Glauber dynamics of the Ising ferromagnet in a field on the Lieb lattice

Every site of the Lieb lattice (each corner site has 4 neighbours; each edge site has 2 neighbours) has a spin + or −. A configuration's weight has a factor 5/2 per bond with equal spins and 5 per +. At rate 1 each site is redrawn given the rest. Bound the generator's least nonzero decay rate Δ, for all large periodic systems whose sides are multiples of 6 cells.

All bounds and ranges are rounded outwards (lower limits down, upper ones up). The percentage width comes from the printed bounds.

Dobrushin's bound. A one-site difference between two coupled copies heals at rate 1. It spreads to a neighbour no faster than its influence, the total variation by which it changes that neighbour's law. So Δ ≥ 1 − Σ influence. Throughout, outside neighbours are treated as independent, even if shared or adjacent, which only adds cases. A site's law, as one neighbour (the partner) changes, with one row for each value of its odds:
other neighbours | odds +:− without the partner | P(+) if the partner is +, − | influence (decimals rounded up)
corner site:
+++ | 625:8 | 3125/3141, 125/129 | 0.0260
++− | 25:2 | 125/129, 5/6 | 35/258
+−− | 2:1 | 5/6, 4/9 | 7/18
−−− | 8:25 | 4/9, 16/141 | 140/423
edge site:
+ | 25:2 | 125/129, 5/6 | 35/258
− | 2:1 | 5/6, 4/9 | 7/18
Here weighting corner and edge sites 7:5 multiplies each term by the neighbour's weight over the site's, and 1 − max((20/7)·7/18, (14/5)·7/18) is −1/9, so it fails.

Pairs. Minus the generator is a sum H of projectors hₓ = 1 − (conditional average over site x), which commute unless adjacent, so H² ≥ H + Σ{h,h′} over bonds. Also {h,h′} ≥ −c(th + h′/t) for any t > 0, with c the two sites' maximal correlation given the rest. The largest distinct values:
their odds without each other | joint weights | c²
2:1, 2:1 | [[20,4], [4,5]] | 84²/(24·9·24·9) = 49/324
So the largest c equals the largest influence, and this gains nothing on Dobrushin.

The coefficient of h may depend on the other sites, which h leaves alone. An exact check shows {h,h′} + ah + a′h′ ≥ 0 with these a, listed by the site's odds without its partner, for partner +, −:
corner site: 625:8 → 0.19, −0.1; 25:2 → 0.29, −0.06; 2:1 → 0.44, 0.13; 8:25 → 0.36, 0.19
edge site: 25:2 → 0.37, 0.1; 2:1 → 0.64, 0.37
Over its bonds, a site's a add up, for example, to 4·0.19 = 0.76 amid ++++ (corner); −0.1 + 3·0.29 = 0.77 amid +++− (corner); −2·0.06 + 2·0.44 = 0.76 amid ++−− (corner); 3·0.13 + 0.36 = 0.75 amid +−−− (corner); 2·0.37 = 0.74 amid ++ (edge); 0.1 + 0.64 = 0.74 amid +− (edge); 2·0.37 = 0.74 amid −− (edge). The largest possible sum is 0.77, so Δ ≥ 0.23.

Clusters. A semidefinite program shares the products in H² among the bonds and the connected sets of k sites, so that each set's Σb{h,h′} + Σah is ≥ 0 for every boundary. Then Δ ≥ 1 − Σa, summed over the sets that contain a site.
k | shapes | boundary cases | Δ ≥ (each a constant) | Δ ≥ (each a depends on the neighbours) | unknowns in the latter | seconds
2 | 1 | 8 | fails (≈ −0.10) | 0.264 | 12 | 0.02
3 | 2 | 27 | 0.107 | 0.434 | 40 | 0.07
4 | 2 | 40 | 0.160 | 0.556 | 60 | 0.4
5 | 4 | 88 | 0.322 | 0.685 | 110 | 4
Without the positive products of non-neighbours, k = 5 gives 0.311.

Upper bound. Δ ≤ ⟨H²⟩/⟨H⟩ for any test function. Take Σεₓuₓ, with u = 1, −1 on +, − and ε of one sign, of size 3:1 on corner and edge sites. With dₓ = hₓuₓ, the ratio is 1 + 2Σ_bonds Re(ε*ε′)⟨dd′⟩/Σ_sites |ε|²⟨d²⟩. Each average lies between its extremes over all boundary conditions of a surrounding patch:
patch | ⟨d²⟩ corner | ⟨d²⟩ edge | ⟨dd′⟩ | Δ ≤
6 sites (0.02 s) | 0.035 to 0.145 | 0.126 to 0.403 | −0.0441 to −0.0049 | 0.945
10 sites (0.03 s) | 0.0359 to 0.0891 | 0.128 to 0.152 | −0.0157 to −0.0049 | 0.894
14 sites (0.05 s) | 0.036 to 0.0659 | 0.128 to 0.143 | −0.0116 to −0.005 | 0.864
20 sites (1 s) | 0.0361 to 0.0401 | 0.128 to 0.133 | −0.00658 to −0.00503 | 0.808
Per cell, the last is 1 + (−24·0.00503)/(9·0.0401 + 2·0.133). So 0.685 ≤ Δ ≤ 0.808, a width of 15% of the upper bound.